The total spin of the ground state of a Heisenberg magnet on a graph of six sites and nine bonds

Site i has spin sᵢ and spin vector Sᵢ (ħ = 1). How large can the total spin of a ground state be, and how much does a larger spin cost?
  (a) H = 3S₁·S₂ + 3S₁·S₃ + 2S₁·S₄ + 3S₂·S₃ + 2S₂·S₄ + 2S₃·S₄ + S₄·S₅ + 2S₄·S₆ + 3S₅·S₆, with spin 1/2 on sites 1, 2, 3 and 4; 1 on sites 5 and 6
  (b) H = S₁·S₂ + 3S₁·S₃ + 3S₁·S₄ + 3S₂·S₃ + 3S₂·S₄ + S₃·S₄ + 3S₄·S₅ + S₄·S₆ + S₅·S₆, with spin 1/2 on sites 1, 2 and 3; 1 on sites 4, 5 and 6
  (c) H = S₁·S₂ + S₁·S₃ + S₁·S₄ + S₂·S₃ + S₂·S₄ + S₃·S₄ + S₄·S₅ + S₄·S₆ + S₅·S₆, with spin 1 on sites 1, 2, 3 and 4; 3/2 on sites 5 and 6

Bounds are rounded outwards (lower ones down, upper ones up). Percentages come from the rounded numbers as printed.

(a) First take the state with
  the singlets S₁·S₄ = S₂·S₃ = −3/4, S₅·S₆ = −2
A bond between separate factors of the state gives ⟨Sᵢᶻ⟩⟨Sⱼᶻ⟩. This gives ⟨H⟩ = 2·(−3/4) + 3·(−3/4) + 3·(−2) = −39/4 = −9.75.

If the spins of two groups of sites add up to p ≥ q, the scalar product of their spin vectors is at least −q(p + 1). Over all pairs of a group with total spin S, Σ Sᵢ·Sⱼ = [S(S+1) − Σ sᵢ(sᵢ+1)]/2. Two groups of sites whose spins add up to p and q have, at total spin S, a scalar product of at least [S(S+1) − p(p+1) − q(q+1)]/2. When a block's field μ equals one of its allowed values of S, S(S+1)/2 − μS is least there. A multiplet of spin 1 or more has a member with Σᵢ Sᵢᶻ ≥ 1. On it, write H as the sum of the left sides in
  S₄·S₆ ≥ −(1/2)·2 = −1
  2[S₅·S₆ − (S₅ + S₆)ᶻ] ≥ 2[(2 − 2·2)/2 − 1] = −4
  S₁·S₂ + S₁·S₃ + S₂·S₃ ≥ (3/4 − 3·(3/4))/2 = −3/4
  2[S₁·S₂ + S₁·S₃ + S₁·S₄ + S₂·S₃ + S₂·S₄ + S₃·S₄ − (S₁ + S₂ + S₃ + S₄)ᶻ] ≥ 2[(2 − 4·(3/4))/2 − 1] = −3
  S₄·S₅ + S₄·S₆ + S₅·S₆ ≥ (3/4 − 3/4 − 2·2)/2 = −2
  2Σᵢ Sᵢᶻ ≥ 2
The shared terms add up: 1 + 1 = 2 for S₄·S₆; 2 + 1 = 3 for S₅·S₆; −2 + 2 = 0 for S₅ᶻ, S₆ᶻ, S₁ᶻ, S₂ᶻ, S₃ᶻ, S₄ᶻ; 1 + 2 = 3 for S₁·S₂, S₁·S₃, S₂·S₃. So its energy is at least −35/4 = −8.75.

Every ground state therefore has spin 0, and reaching spin 1 costs at least −35/4 + 39/4 = 1. Numerically (uncertified) the two energies are −9.887 and −8.242, so that is 61% of the true cost.

(b) First take the state with
  S₃ + S₄ (spin 3/2) and S₁ + S₂ + S₅ (spin 2) coupled to spin 1/2 up, with scalar product −9/2 and ⟨S₁ᶻ⟩ = ⟨S₂ᶻ⟩ = 1/4, ⟨S₃ᶻ⟩ = −1/6, ⟨S₄ᶻ⟩ = −1/3, ⟨S₅ᶻ⟩ = 1/2
  S₆ᶻ = −1
In a group of sites at its largest spin p, Sᵢ acts as sᵢ/p times the group's spin, and an inner bond gives sᵢsⱼ. The moments follow from a rule: if spins p and q are coupled to total spin S with Sᶻ = S, the first has the mean z component [S(S+1) + p(p+1) − q(q+1)]/(2S + 2). This gives ⟨H⟩ = 1/4 + 3·(−3/8) + 3·(−3/4) + 3·(−3/8) + 3·(−3/4) + 1/2 + 3·(−3/2) + (−1/3)·(−1) + (1/2)·(−1) = −32/3 ≤ −10.6666.

A multiplet of spin 5/2 or more has a member with Σᵢ Sᵢᶻ ≥ 5/2. On it, write H as the sum of the left sides in
  2(−S₆ᶻ) ≥ −2
  2[S₁·S₃ − (S₁ + S₃)ᶻ] ≥ 2[(2 − 2·(3/4))/2 − 1] = −3/2
  2[S₂·S₃ − (S₂ + S₃)ᶻ] ≥ −3/2
  S₄·(S₁ + S₂ + S₅) ≥ −1·3 = −3
  S₄·(S₁ + S₂ + S₅) − 2(S₁ + S₂ + S₄ + S₅)ᶻ ≥ (6 − 2 − 6)/2 − 4 = −5
  S₁·S₂ + S₁·S₃ + S₁·S₄ + S₂·S₃ + S₂·S₄ + S₃·S₄ ≥ (3/4 − 3·(3/4) − 2)/2 = −7/4
  S₄·S₅ + S₄·S₆ + S₅·S₆ − 2(S₄ + S₅ + S₆)ᶻ ≥ (6 − 3·2)/2 − 4 = −4
  4Σᵢ Sᵢᶻ ≥ 10
Here −2 − 1·2 + 4 = 0 for S₆ᶻ, S₁ᶻ, S₂ᶻ; 2 + 1 = 3 for S₁·S₃, S₂·S₃; −2 − 2 + 4 = 0 for S₃ᶻ; 1 + 1 + 1 = 3 for S₁·S₄, S₂·S₄, S₄·S₅; −1·2 − 1·2 + 4 = 0 for S₄ᶻ, S₅ᶻ. So its energy is at least −35/4 = −8.75.

Every ground state therefore has spin at most 3/2, and reaching spin 5/2 costs at least −35/4 + 32/3 = 23/12 ≥ 1.9166. Numerically the two energies are −11.581 and −7.708, so that is 49% of the true cost.

(c) First take the state with
  the singlets S₁·S₄ = S₂·S₃ = −2, S₅·S₆ = −15/4
This gives ⟨H⟩ = −2 − 2 − 15/4 = −31/4 = −7.75.

A multiplet of spin 3 or more has a member with Σᵢ Sᵢᶻ ≥ 3. On it, write H as the sum of the left sides in
  S₄ᶻ ≥ −1
  S₁·S₂ + S₁·S₃ + S₁·S₄ + S₂·S₃ + S₂·S₄ + S₃·S₄ − (S₁ + S₂ + S₃ + S₄)ᶻ ≥ (2 − 4·2)/2 − 1 = −4
  S₄·S₅ + S₄·S₆ + S₅·S₆ − (S₄ + S₅ + S₆)ᶻ ≥ (2 − 2 − 2·(15/4))/2 − 1 = −19/4
  Σᵢ Sᵢᶻ ≥ 3
Here 1 − 1 − 1 + 1 = 0 for S₄ᶻ; −1 + 1 = 0 for S₁ᶻ, S₂ᶻ, S₃ᶻ, S₅ᶻ, S₆ᶻ. So its energy is at least −27/4 = −6.75.

Every ground state therefore has spin at most 2, and reaching spin 3 costs at least −27/4 + 31/4 = 1. Numerically the two energies are −7.750 and −5.750, so that is 50% of the true cost.